Two-photon Rabi model: can a converged truncation be trusted?

A doublet (σz = ±1, σ₊ = σ₋† = |↑⟩⟨↓|) couples to an untruncated oscillator a. In units of a's quantum,
H = a†a + 6σz + 0.52(a² + a†²)(σ₊ + σ₋).
Among the states that H connects to |0,↓⟩ (no quanta), the lowest level seems to settle when a few are kept. Is that plateau the sector's ground energy?

Bounds are rounded outwards (lower ones down, upper ones up).

a²σ₊ annihilates |0,↓⟩, and a†²σ₊ and a†²σ₋ alternately generate |0,↓⟩, |2,↑⟩, |4,↓⟩, |6,↑⟩, |8,↓⟩, …. In this chain d(n) = ⟨n|H|n⟩ and β(n) = ⟨n−1|H|n⟩², counting sites from 0.
|4j,↓⟩: d(2j) = 4j − 6, β(2j) = 0.2704(4j)(4j−1).
|4j+2,↑⟩: d(2j+1) = (4j+2) + 6 = 4j + 8, β(2j+1) = 0.2704(4j+2)(4j+1).
Thus d = −6, 8, −2, 12, 2, 16, 6, 20, … and β = 0, 0.5408, 3.2448, 8.112, 15.1424, 24.336, 35.6928, 49.2128, ….

Cut after sites 1, 2, 3, 4, 6 and 8, the chain gives the upper bounds −6.03852257, −6.04085254, −6.04116396, −6.04120575, −6.04121492 and −6.04121534.

Further along, a flat wave of alternating sign has about this energy:
n | (d(n) + d(n+1))/2 | β(n+1) | β(n+2) | mean d minus both √β
2 | 5 | 8.112 | 15.1424 | −1.74
4 | 9 | 24.336 | 35.6928 | −1.91
10 | 21 | 124.9248 | 149.2608 | −2.39
20 | 41 | 465.6288 | 511.5968 | −3.20
40 | 81 | 1795.9968 | 1885.2288 | −4.80
100 | 201 | 10978.7808 | 11197.8048 | −9.60
200 | 401 | 43589.0208 | 44024.3648 | −17.6
400 | 801 | 173705.5008 | 174573.4848 | −33.6
1000 | 2001 | 1083222.9408 | 1085388.8448 | −81.6

Far out, d grows as 4j and √β as 2.08j. Put the amplitudes 1, −1, … on the 40 sites from n = 2j, which have 39 links between them. The energy is (Σd − 2Σ√β)/40:
j | Σd | Σ√β ≥ | energy ≤
20 | 4760 | 2423.43 | −2.1
100 | 17560 | 8913.05 | −6.6
200 | 33560 | 17025.05 | −12.2
400 | 65560 | 33249.05 | −23.4
2000 | 321560 | 163041.05 | −113.0
Its leading term is (4 − 78·2.08/40)j ≈ −0.0560j, which tends to −∞. So H has no lower bound in this sector, and −6.04121534 is not a ground-state energy.

Longer cuts give −6.04121534 after site 60, −6.72 after site 100 and −14 after site 200.